Extended Bose–Hubbard model on the kagome lattice at filling 1

Each site of the infinite kagome lattice (corner-sharing triangles) holds any number of bosons, n = b†b. A site has 4 neighbours.
H = −Σ_⟨ij⟩ K_ij + ½ Σ_⟨ij⟩ n_i n_j + Σ u_i, with K_ij = b_i†b_j + h.c. and u = (3/2)n(n − 1).
Bound e, the lowest energy per site at mean density ⟨n⟩ = 1.

Bounds and percentage ranges are rounded outwards (lower ends down, upper ends up). Gaps and other percentages come from the printed numbers.

Anderson's bound writes H as a sum of overlapping cluster Hamiltonians h, each at least its lowest level. Single bonds need no chemical potential here. Each h conserves N = Σ n, so small N can be diagonalized (levels at or near the minimum are rounded down, to certified floors). For the tail of large N, h is bounded by a sum of one-site floors, since ±K_ij ≤ n_i + n_j, and n_i n_j ≥ 0.
A bond has h = −K₁₂ + ½n₁n₂ + ¼(u₁ + u₂). On |1, 1⟩, |2, 0⟩ (symmetrized) it is [1/2, −2; −2, 3/4]. For N = 0…6 the lowest levels are 0, −1, −1.379, −1.136, −0.271, 1.217, 3.328. For whole n the floor is 0.375n² − 1.375n ≥ n − 3.75 on each end, so h ≥ N − 7.5, which is at least −0.5 from N = 7 on. So e ≥ 2 × (−1.379) ≥ −2.758.

For the star of bonds around a site, let h be 0.66u − 0.29n at the centre, plus the mean of 0.34u + 0.36n − 2K + n n_centre over its 4 neighbours. For N = 0…7 the lowest levels are 0, −1.118, −1.659, −1.949, −2.0762, −2.076, −1.968, −1.763, and none is below −1.470 from there to N = 19. For whole n the floor is 0.99n² − 3.28n ≥ 0.6n − 3.8 on the centre and 0.1275n² − 0.5375n ≥ 0.6n − 2.51 on each of 4 tips, so h ≥ 0.6N − 13.84, which is at least −1.84 from N = 20 on. The stars add up to H with u replaced by u + 0.07n, so e ≥ −0.07 − 2.0762 ≥ −2.147.

Trial states bound e from above. The best Gutzwiller product of one-site states that was found has probabilities P(0), P(1), … ≈ 0.282, 0.476, 0.205, 0.034, 0.003, <0.001, … with |⟨b⟩| = 0.97. From its unrounded amplitudes, on-site energy 0.976, neighbours' interaction 1 and hopping −3.793 give e ≤ −1.817. Products of clusters of 2 sites, holding 1/4 of the bonds, give −1.843. Those of 3 sites, holding 1/2 of the bonds, give −1.879.

In the table, a cluster's bonds first have equal weights within a class, each with its share of its ends. Then each u, n, K_ij and n_i n_j gets its own weight. The chemical potential is optimized for every entry. Sectors up to the listed N are certified one by one, on symmetric states, which hold the lowest level by Perron–Frobenius. A star's rim is the bonds among its tips. Gaps from the reweighted bounds to −1.879 are relative to T = 3.79, the size of the hopping energy in the cluster product.
clusters | sites | N ≤ | states in the largest sector | e ≥ (equal) | e ≥ (reweighted) | gap | seconds
bonds | 2 | 24 | 13 | −2.758 | −2.758 | 23% | 0.05
triangles | 3 | 11 | 16 | −2.398 | −2.398 | 14% | 0.04
stars | 5 | 22 | 973 | −2.158 | −2.146 | 7.0% | 0.7
stars with their rims | 5 | 22 | 2205 | −2.196 | −2.146 | 7.0% | 1

Once averaged over the lattice's symmetries, a state has the same ⟨n⟩, ⟨u⟩ and ⟨K⟩ throughout each class, and reweighting exploits that. The optimum of the equally weighted stars has these uncertified averages:
part | averages | its best share of the class's u or K
α: 1 site of degree 4 | ⟨n⟩ = 1.00, ⟨u⟩ = 0.96 | 0.66
β: 4 sites of degree 1 | ⟨n⟩ = 1.00, ⟨u⟩ = 0.81 | 0.34
4 bonds α–β | ⟨K⟩ = 1.94 | 1.00
After reweighting, ⟨u⟩ = 0.89 on sites and ⟨K⟩ = 1.94 on bonds. Leaving the weights of n or of u unoptimized gives −2.149 or −2.158. With all weights free, also making equivalent sites agree on every P(n) up to n = 4 adds nothing visible. At the reweighted optimum (−2.146) the 5-site cluster has N = 5, and P(n) ≈ 0.266, 0.497, 0.209, 0.027, 0.001, <0.001, … on a site of degree 4, against 0.279, 0.480, 0.206, 0.033, 0.002, <0.001, … in the cluster product. Thus −2.146 ≤ e ≤ −1.879, and the Gutzwiller bound is too high by 1.6% to 8.7% of T.

With the hopping scaled by s, using reweighted stars:
s | e ≥ | Gutzwiller e ≤ | its largest |⟨b⟩|
1/4 | 0.618 | 0.799 | 0.80
1/2 | −0.242 | 0.017 | 0.93
3/4 | −1.182 | −0.880 | 0.96
5/4 | −3.123 | −2.773 | 0.98
3/2 | −4.106 | −3.740 | 0.99
2 | −6.084 | −5.695 | 0.99
As e is concave in s, the true hopping energy at s = 1 is at least (−6.084 + 1.879)/1 = −4.205 and at most (−1.879 − 0.618)/0.75 < −3.329.